A spin-1 Coulomb problem with spin–orbit coupling along one axis, in a Zeeman field

In effective atomic units, H = ½p² + S_yp_z − ½S_z − 1/r, with spin-1 matrices S. Enclose E, the lowest level with L_z = m = 0 and odd parity under z → −z combined with 2S_z² − 1, in the 3D continuum.

Bounds, including intermediate ones, are rounded outwards (lower ones down, upper ones up). Gaps and percentages come from the printed numbers.

Without the attraction, H₀ has the lowest band ½p² − √(p_z² + 0.5²). At its minimum the spin makes an angle with the field whose cosine is 0.5, and the energy is E₀ = −1²/2 − 0.5²/2 = −0.625.

Absorbing the coupling into a matrix gauge field costs at most 1/2, so the diamagnetic inequality gives E ≥ −0.5 − 0.5 − 0.5 = −1.5. Giving 0.25p² to the attraction puts its lowest level in this sector, n = 1, at −0.5/0.5. Then the band of H₀ − 0.25p² starts at −1²/1 − 0.5·0.5²/2 = −1.0625. Together, E ≥ −2.0625. From above, the trial function e^(−λr) with nℓ, spin = 1s, 0 has ⟨H⟩ = 0.5λ² − λ, and λ = 1 gives E ≤ −0.5.

To prove E ≥ ε, show that H − ε has no negative eigenvalue. For a share t of the kinetic energy, write H − ε = [t(p² + λ²)/2 − 1/r] + W. The bracket is diagonal in the Sturmians, which are Coulomb functions with the common exponent λ and ⟨1/r⟩ = 1. Its entries are tλn − 1, with n = radial nodes + ℓ + 1, so only the first few are negative. If W ≥ 0, then W ≥ WP(PWP)⁻¹PW for any projector P (Aronszajn), and with P on a few Sturmians that leaves a finite matrix. For one function φ, with w = ⟨s, Wφ⟩ on each Sturmian s, the determinant changes sign, so that one negative eigenvalue is lifted, if ⟨φ, Wφ⟩ + Σw²/(tλn − 1) < 0. Sturmians left out of a table have w = 0.

Take t = 0.42, λ = 1.5 and ε = −1.42. Then the band of H₀ − 0.21p² starts at −1²/1.16 − 0.58·0.5²/2 ≥ −0.93457. That is at least ε + tλ²/2 = −0.9475, so W ≥ 0. For the single Sturmian φ with nℓ, spin = 1s, 0, which S_z annihilates,
  Wφ = [0.87/r + 0.295 + S_yp_z]φ.
The table has each operator's element between s and φ at λ = 1. By scaling, w is their sum with the weights 0.295/1.5 ≈ 0.19667 and 1, plus 0.87 for s = φ.
s (nℓ, spin) | overlap | S_yp_z | w | tλn − 1 | w²/(tλn − 1)
1s, 0 | 1 | 0 | 1.0667 | −0.37 | −3.0753
2s, 0 | −√2/2 | 0 | −0.13907 | 0.26 | 0.074386
2p, +1 | 0 | 1/2 | 0.50000 | 0.26 | 0.96154
2p, −1 | 0 | −1/2 | −0.50000 | 0.26 | 0.96154
The last column and ⟨φ, Wφ⟩ = 1.0667 add up to −0.011 < 0. That lifts the bracket's only negative entry, so E ≥ −1.42.

Now P takes all Sturmians with n ≤ N. The upper bound is Rayleigh–Ritz's in the same shells, with its own λ, and both are checked in interval arithmetic.
N | functions | λ | t | lower | upper | gap/binding | seconds, given λ
1 | 1 | 1.6 | 0.4 | −1.43 | −0.50 | 2.0 | 0.009
2 | 4 | 1.5 | 0.33 | −1.21 | −0.93 | 0.62 | 0.009
3 | 8 | 1.5 | 0.29 | −1.120 | −1.041 | 0.17 | 0.009
5 | 21 | 1.5 | 0.27 | −1.0825 | −1.0775 | 0.011 | 0.01
7 | 40 | 1.5 | 0.27 | −1.08017 | −1.07993 | 5.3e-4 | 0.01
10 | 80 | 1.5 | 0.27 | −1.08006618 | −1.0800641 | 4.6e-6 | 0.02
14 | 154 | 1.5 | 0.27 | −1.0800654337 | −1.0800654307 | 6.6e-9 | 0.03
λ and t are only roughly tuned in each row, so a row can do worse than an earlier bound. The binding energy obeys 0.4550654307 ≤ E₀ − E ≤ 0.4550654337, and relative gaps use its lower end. The earlier lower bounds fall short of the best upper one by 92% (diamagnetic inequality), 216% (shared kinetic energy) and 75% (one-function projection).

Perturbation theory from −1/2 adds −0.5 (ℓ = 1) at second order. Its total, −1.0000, is above the best upper bound by 18% of the binding energy.

Keeping only the lowest angular momenta, at N = 7 and the same λ, with t searched afresh:
max ℓ | its weight in ψ at N = 14 (uncertified) | lower | upper
0 | 0.4036 | −1.41 | −0.49
1 | 0.4387 | −1.21 | −0.94
2 | 0.1105 | −1.116 | −1.047
3 | 0.0373 | −1.0895 | −1.0721
4 | 0.0073 | −1.0820 | −1.0782

The best Ritz function's moments (uncertified), with the first trial's in brackets, are ⟨1/r⟩ ≈ 0.902 (1.00), ⟨r⟩ ≈ 1.66 (1.50), ⟨S_yp_z⟩ ≈ −0.929 (0) and ⟨S_z⟩ ≈ 0.329 (0).

Other levels, bounded the same way:
sector | level | lower | upper | level − E ≥ | ≤
m = 0, even parity | 1 | −1.20867 | −1.20862 | −0.12861 | −0.12855
m = 1, even parity | 1 | −0.76295 | −0.76294 | 0.31711 | 0.31713
m = 1, odd parity | 1 | −0.75312 | −0.75311 | 0.32694 | 0.32696

Varying a factor on the coupling:
factor | E₀ | binding at least | at most
0.3 | −0.5 | 0.16241 | 0.16242
0.7 | −0.5 | 0.34538 | 0.34539
1 | −0.625 | 0.45506 | 0.45507
1.4 | −1.044 | 0.49064 | 0.49066